Weighted clusters for the spin-1 bilinear-biquadratic model on the bond-decorated lonsdaleite lattice, J = (1, 1), b = 0.2

Spins 1 sit on the infinite lonsdaleite lattice with an extra site on every bond. Its 3D cell has twelve sites (A1 to A4, B1 to B6, C1, C2), and B3(0,1,0) is B3 shifted by (0,1,0) cells. Each cell's 16 bonds form two symmetry classes:
class 1, J₁ = 1: A1–B1, A1–B2, A1–B3(0,1,0), A2–B1, A2–B2(1,0,0), A2–B3, A3–B4, A3–B5(−1,0,0), A3–B6, A4–B4, A4–B5, A4–B6(0,−1,0) (making sheets)
class 2, J₂ = 1: A1–C1, A2–C2, A3–C1, A4–C2(0,0,1) (making three-site paths)
H = Σ J [Sᵢ·Sⱼ + b (Sᵢ·Sⱼ)²] counts each bond once, with b = 0.2 and ħ = 1. Bound the ground-state energy per site, e.

Bounds are rounded outwards (lower ones down, upper ones up), and a tiny safety margin can shift even round values. Gaps and percentages come from the printed numbers.

Let c₁, c₂ be the means of ⟨S·S⟩ over each class and q₁, q₂ those of ⟨(S·S)²⟩ over each class. Then e = c₁ + (1/3)c₂ + 0.2 q₁ + (1/15)q₂. One bond has S·S = −2, −1, 1 at total spin 0, 1, 2, with levels −1.2, −0.8, 1.2. Term by term, e ≥ −(4/3) × 1.2 = −1.6000.

Any state bounds e from above. These repeat a unit along the given cell vectors, perhaps with commuting or disjoint gates on top, so that interval arithmetic can evaluate them on the infinite lattice.
optimized unit | repeated by | e ≤
twelve unentangled spins | (1,0,0) (0,1,0) (0,0,1) | −0.8 + 10⁻⁶
one 10-site, one 9-site and one 5-site cluster | (1,2,0) (1,0,0) (0,0,1) | −0.9402
two 9-site and one 6-site cluster joined by eight 3-site gates | (1,2,0) (1,1,−1) (1,0,0) | −1.0246

For Anderson's cluster bound, spread one cell's total couplings, 12 for c₁, 4 for c₂, 2.4 for q₁ and 0.8 for q₂, over the matching terms in a cluster, to make an operator W. Averaged over its symmetry copies, ⟨W⟩ = 12e in the ground state, so e ≥ λ/12 for its lowest eigenvalue λ. The weights can be tuned, and other terms added with weights that cancel over equivalent places, since neither changes that average. These are six of 33 clusters tried with tuned weights, each the best trade-off of bound and simplicity in its size range, except IV, picked as a weaker contrast:
I, A1 with three of its four neighbours: A1, C1, B2, B3(0,1,0)
II, A1 with its four neighbours: A1, C1, B1, B2, B3(0,1,0)
III, A1 with its four neighbours and one further site: A1, C1, A3, B1, B2, B3(0,1,0)
IV, B1 with its two neighbours and four further sites: B1, A1, A2, C1, C2, A3, A4(0,0,−1)
V, A1 with its four neighbours and three further sites: A1, C1, B1, B2, B3(0,1,0), A2, A2(−1,0,0), A2(0,1,0)
VI, C1 with its two neighbours and six further sites: C1, A1, A3, B1, B2, B4, B6, B3(0,1,0), B5(−1,0,0)

The table has certified lower bounds on e, with the number of free weights in brackets. The gap is from a row's best bound to the best trial state's energy, relative to 1.3802, that state's depth below the infinite-temperature energy 16/45.
cluster | sites | bonds by class | equal weights | tuned weights | added pair terms | added four-site terms | gap | seconds
I | 4 | 2+1 | −1.1592 | none free | none free | none free | 9.8% | <0.1
II | 5 | 3+1 | −1.0667 | none free | none free | none free | 3.1% | <0.1
III | 6 | 3+2 | −1.1111 | −1.0662 (2) | none free | none free | 3.0% | 0.2
IV | 7 | 2+4 | −1.2798 | −1.2721 (2) | none free | none free | 18% | 0.2
V | 8 | 6+1 | −1.1846 | −1.0652 (2) | none free | none free | 2.9% | 0.8
VI | 9 | 6+2 | −1.0573 | none free | none free | not run | 2.4% | 0.4
The 6 sites of III beat the 7 of IV by 0.2059.

Number the sites of II from 1 to 5. Equal weights put 4 for c₁ on 1–3, 1–4, 1–5; 4 for c₂ on 1–2; 0.8 for q₁ on 1–3, 1–4, 1–5; 0.8 for q₂ on 1–2. For total Sᶻ = 1, 2, 3, 4, 5, W's lowest levels are −12.8000, −12.8000, −12.8000, −0.8000, 19.2000, and no other sector goes below the least of them. Interval Cholesky factorization proves W ≥ −12.8001, so e ≥ −1.0667.

The best lower bound is the table's entry for VI with equal weights, whose certificate isn't printed. So −1.0573 ≤ e ≤ −1.0246, which is 0.2246 to 0.2573 below the unentangled state's −0.8. Diagonalizing 12 sites with periods (1,0,0) (0,1,0) (0,0,1) gives an uncertified −1.0464.
uncertified mean | optimum of cluster VI | best trial state | difference × coefficient in e
c₁ | −1.2543 | −1.1992 | 0.0551
c₂ | −1.1676 | −1.1990 | −0.0105
q₁ | 2.2250 | 2.1535 | −0.0143
q₂ | 2.1181 | 2.1532 | 0.0023
The last column adds up to 0.0326, which differs from cluster VI's gap of 0.0327 owing to rounding.

Retuning cluster V, without added terms, at other values of b gives these bounds, beside its uncertified means:
b | e ≥ | c₁ | c₂ | q₁ | q₂
−0.4 | −2.9101 | −1.23 | −1.25 | 2.36 | 2.40
−0.2 | −2.2830 | −1.24 | −1.25 | 2.33 | 2.35
0 | −1.6667 | −1.25 | −1.25 | 2.29 | 2.29
0.4 | −0.4869 | −1.20 | −1.22 | 2.10 | 2.10
0.6 | 0.0036 | −0.79 | −0.91 | 1.49 | 1.01
1 | 0.6666 | −0.58 | −0.76 | 1.14 | 1.08
Used as a trial state at another b, the original ground state has energy e + (q₁ + (1/3)q₂)(b − 0.2), which can't be below that row's bound. Since e ≤ −1.0246, b = 0.4 gives q₁ + (1/3)q₂ ≥ (−0.4869 + 1.0246)/0.2 ≥ 2.688 and b = −0.4 gives q₁ + (1/3)q₂ ≤ (−2.9101 + 1.0246)/(−0.6) ≤ 3.143.